A wire network of nine cells at flux 3/8 per square

· 1 · ·
2 3 4 5
6 7 8 ·
9 · · ·

Equal digits mark the unit squares of one cell, and thin wires follow the cells' outlines. With f = 3/8 flux quanta per square, bound the lowest eigenvalue λ of (−i d/ds − a)², where a is the vector potential along a wire and junctions are Kirchhoff. In a superconductor, λ sets the Little–Parks shift of Tc.

Bounds are rounded outwards (lower ones down, upper ones up). Percentages come from the printed bounds.

From the picture's lower left corner, the junctions are at A(1, 3), B(2, 3), C(3, 3), D(0, 2), E(1, 2), F(2, 2), G(3, 2), H(0, 1), I(1, 1), J(2, 1). A ring of length P whose flux is δ from an integer costs at least (2πδ/P)². Share out each wire's kinetic energy among rings:

cells enclosed | wires | P | flux | level | share | share×level ≥
1 | AB AB′ | 4 | 3/8 | 9π²/256 | 1/2 | 0.173
2 | AD AE DE | 4 | 3/8 | 9π²/256 | 1/2 | 0.173
3 | AB AE BF EF | 4 | 3/8 | 9π²/256 | 1/2 | 0.173
4 | BC BF CG FG | 4 | 3/8 | 9π²/256 | 1/2 | 0.173
5 | CG CG′ | 4 | 3/8 | 9π²/256 | 1/2 | 0.173
6 | DE DH EI HI | 4 | 3/8 | 9π²/256 | 1/2 | 0.173
7 | EF EI FJ IJ | 4 | 3/8 | 9π²/256 | 1/2 | 0.173
8 | FG FJ GJ | 4 | 3/8 | 9π²/256 | 1/2 | 0.173
9 | HI HI′ | 4 | 3/8 | 9π²/256 | 1/2 | 0.173
1, 2, 3, 4, 5, 6, 7, 8, 9 | AB′ AD BC CG′ DH GJ HI′ IJ | 16 | 27/8 | 9π²/4096 | 1/2 | 0.010

No wire's shares may exceed 1 in all, and each wire collects share×level from every ring through it. The phase θ is for later.

wire | cells beside it | ℓ | θ = 2πf∫x dy | share used | cost per probability
AB | 1, 3 | 1 | 0 | 1 | 0.173 + 0.173 = 0.346
AB′ | 1 | 3 | −3π/4 | 1 | 0.173 + 0.010 = 0.183
AD | 2 | 2 | 0 | 1 | 0.173 + 0.010 = 0.183
AE | 2, 3 | 1 | −3π/4 | 1 | 0.173 + 0.173 = 0.346
BC | 4 | 1 | 0 | 1 | 0.173 + 0.010 = 0.183
BF | 3, 4 | 1 | −3π/2 | 1 | 0.173 + 0.173 = 0.346
CG | 4, 5 | 1 | −9π/4 | 1 | 0.173 + 0.173 = 0.346
CG′ | 5 | 3 | −3π | 1 | 0.173 + 0.010 = 0.183
DE | 2, 6 | 1 | 0 | 1 | 0.173 + 0.173 = 0.346
DH | 6 | 1 | 0 | 1 | 0.173 + 0.010 = 0.183
EF | 3, 7 | 1 | 0 | 1 | 0.173 + 0.173 = 0.346
EI | 6, 7 | 1 | −3π/4 | 1 | 0.173 + 0.173 = 0.346
FG | 4, 8 | 1 | 0 | 1 | 0.173 + 0.173 = 0.346
FJ | 7, 8 | 1 | −3π/2 | 1 | 0.173 + 0.173 = 0.346
GJ | 8 | 2 | −9π/4 | 1 | 0.173 + 0.010 = 0.183
HI | 6, 9 | 1 | 0 | 1 | 0.173 + 0.173 = 0.346
HI′ | 9 | 3 | 3π/4 | 1 | 0.173 + 0.010 = 0.183
IJ | 7 | 1 | 0 | 1 | 0.173 + 0.010 = 0.183

The cheapest wire bounds the whole, so λ ≥ 0.183, set by AB′, AD, BC, CG′, DH, GJ, HI′ and IJ. From above, London's trial state has constant modulus. If its phase winds (0, 0, 1, 0, 0, 1, 0, 1, 0) times around the cells, its loop currents 2πj obey Kirchhoff's equations, with lengths as resistances and winding − flux as the source:

4j₁ − j₃ = −3/8
4j₂ − j₃ − j₆ = −3/8
−j₁ − j₂ + 4j₃ − j₄ − j₇ = 1 − 3/8
−j₃ + 4j₄ − j₅ − j₈ = −3/8
−j₄ + 4j₅ = −3/8
−j₂ + 4j₆ − j₇ − j₉ = 1 − 3/8
−j₃ − j₆ + 4j₇ − j₈ = −3/8
−j₄ − j₇ + 4j₈ = 1 − 3/8
−j₆ + 4j₉ = −3/8

Thus j ≈ (−0.063494, −0.029622, 0.121022, −0.054247, −0.107312, 0.135488, 0.006453, 0.144302, −0.059878), and Σj×(right side) ≈ 0.36605. Times 4π², over the total length 26, this gives λ ≤ 0.5559. The windings (0, 0, 1, 0, 0, 1, 0, 0, 0) give the next-lowest value, 0.5698.

Solving on each wire gives an exact count. The levels below k² number Σ⌊kℓ/π⌋ plus the negative pivots of the Hermitian matrix with diagonal Σ cot kℓ and off-diagonals −Σexp(iθ)/sin kℓ.

Here every kℓ is below π, so only the pivots count.

k | pivots, A to J | count
0.6589 | 2.41, 2.89, 1.23, 2.25, 3.07, 3.17, 1.02, 0.601, 1.55, 0.0018 | 0
0.659 | 2.41, 2.89, 1.23, 2.25, 3.07, 3.17, 1.02, 0.600, 1.55, −0.0042 | 1

The count gives 0.43414 ≤ λ ≤ 0.43429. The rings reach 42% of that upper bound, and London's exceeds it by 28%.

The three methods at this and other fields:

flux f | rings' bound, best shares | λ | London's bound | windings
1/16 | 0.0218 | 0.0348 to 0.0349 | 0.0351 | (0, 0, 0, 0, 0, 0, 0, 0, 0)
1/8 | 0.0723 | 0.135 to 0.136 | 0.141 | (0, 0, 0, 0, 0, 0, 0, 0, 0)
3/16 | 0.104 | 0.224 to 0.225 | 0.316 | (0, 0, 0, 0, 0, 0, 0, 0, 0)
1/4 | 0.175 | 0.320 to 0.321 | 0.392 | (0, 0, 1, 0, 0, 0, 0, 0, 0)
3/8 | 0.188 | 0.43414 to 0.43429 | 0.556 | (0, 0, 1, 0, 0, 1, 0, 1, 0)
1/2 | 0.327 | 0.525 to 0.526 | 0.579 | (0, 0, 1, 0, 1, 1, 0, 1, 0)